Ground-state energy in 7 dimensions of matter with the Riesz repulsion 1/r⁸

Identical classical particles lie in 7 dimensions at mean density 1, with the pair energy v(r) = 1/r⁸. Bound e₀, the infimum of the energy per particle e over all periodic configurations, with any cell and any number of particles in it.

Bounds are rounded outwards (lower ones down, upper ones up). Gaps come from the printed bounds, and shares of the slack are rounded so that they add up.

The potential is a mixture of Gaussians, v = ∫ exp(−τr²) dμ with dμ = τ³ dτ/Γ(4). Each is positive and has a positive transform, so it contributes at least the larger of 0 and [(π/τ)^(7/2) − 1]/2. So split v at τ = π into the narrow part s = Γ(4, πr²)/(Γ(4) r⁸) and the wide part w, with ŵ(k) = ∫₀^π (π/τ)^(7/2) exp(−π²k²/τ) dμ. Poisson summation gives
e = b + ½ Σ n s(r) + ½ Σ m ŵ(k),
where n is the mean number of partners at distance r, m ≥ 0 is the Bragg intensity at |k| > 0 (1 for each reciprocal vector of a lattice), and transforms use exp(−2πik·x). Both sums are nonnegative, as in Onsager's argument, so e₀ ≥ b = [ŵ(0) − w(0)]/2 ≈ (32.4697 − 4.05871)/2, which rounds down to 14.20549.

The lowest six of 8 crystals, with both sums taken over all shells and their tails bounded:
crystal | first two r (n) | ½ Σ n s | first two k (m) | ½ Σ m ŵ | e, at most
D₇⁺ | 1.323 (64), 1.414 (84) | 1.0289 | 1.323 (64), 1.414 (84) | 0.4823 | 15.7167
E₇ | 1.346 (126), 1.903 (756) | 1.0672 | 1.287 (56), 1.486 (126) | 0.5056 | 15.7783
E₇* | 1.287 (56), 1.486 (126) | 1.1134 | 1.346 (126), 1.903 (756) | 0.4976 | 15.8165
D₇ | 1.281 (84), 1.811 (574) | 1.4351 | 1.104 (14), 1.461 (128) | 0.6797 | 16.3203
D₇* | 1.104 (14), 1.461 (128) | 1.8532 | 1.281 (84), 1.811 (574) | 0.6220 | 16.6807
A₇ | 1.219 (56), 1.724 (420) | 1.8526 | 1.085 (16), 1.421 (56) | 0.8088 | 16.8669

The sums can't both be small. For any radial Schwartz function g, Σ n g(r) − Σ m ĝ(k) = ĝ(0) − g(0), so g ≤ s and ĝ ≥ −ŵ give Cohn and Kumar's bound e₀ ≥ b + [ĝ(0) − g(0)]/2. One shell, the same in r and k, satisfies this identity for every cubic in x = πr² times e⁻ˣ if 8x² − 66x + 99 = 0 and n = m = eˣ/((4/7)x − 1). The larger root is x = 6.279, so r = 1.4138 and n = 206.1. A cubic can thus gain at most (206.1/2)(0.008019 + 0.003995), which rounds up to 1.24. With x = πr² and y = πk², the transform takes x, x², x³ times e⁻ˣ to 3.5 − y, 15.75 − 9y + y², 86.625 − 74.25y + 16.5y² − y³ times e⁻ʸ. So
g = (0.351 + 0.296x + 0.362x² − 0.0494x³) e⁻ˣ has
ĝ = (2.809225 + 0.11395y − 0.4531y² + 0.0494y³) e⁻ʸ.
Interval arithmetic proves both inequalities for this pair, which gains 1.2291125: e₀ ≥ 15.43.

Optimized polynomials, verified in the same way. Gaps are relative to the upper bound. The shells (uncertified) are the first with a weight over 0.001 in the relaxed optimum, the cheapest n, m ≥ 0 that obey Poisson's formula to that degree. No configuration need have them.
degree | r (n) | k (m) | lower bound | gap | seconds
3 | 1.414 (206) | 1.414 (206) | 15.443 | 1.7% | 0.06
7 | 1.374 (154), 2.037 (1574) | 1.374 (154), 2.037 (1574) | 15.6226 | 0.60% | 0.09
11 | 1.368 (147), 1.988 (1161) | 1.368 (147), 1.988 (1161) | 15.6503 | 0.42% | 0.1
19 | 1.366 (145), 1.972 (1041) | 1.366 (145), 1.972 (1041) | 15.6579 | 0.37% | 0.1
31 | 1.366 (145), 1.971 (1031) | 1.366 (145), 1.971 (1031) | 15.6584 | 0.37% | 0.2
So 15.6584 ≤ e₀ ≤ 15.7167.

On the D₇⁺ crystal, the slack n (s − g)/2 or m (ŵ + ĝ)/2 of the last g is shared as 31.7% at r = 1.323, 24.1% at r = 1.414, 1.5% at r = 1.936, 21.5% at k = 1.323, 17.6% at k = 1.414, 1.4% at k = 1.936 and 2.2% farther out.

With the g of degree 31, Σ n (s − g) is at most twice the gap of 0.0583 in any configuration at least as good as the best crystal here. For r ≤ 1.1, s − g ≥ 0.11, so a particle averages at most 1.1 partners there, where an ideal gas has 9.2.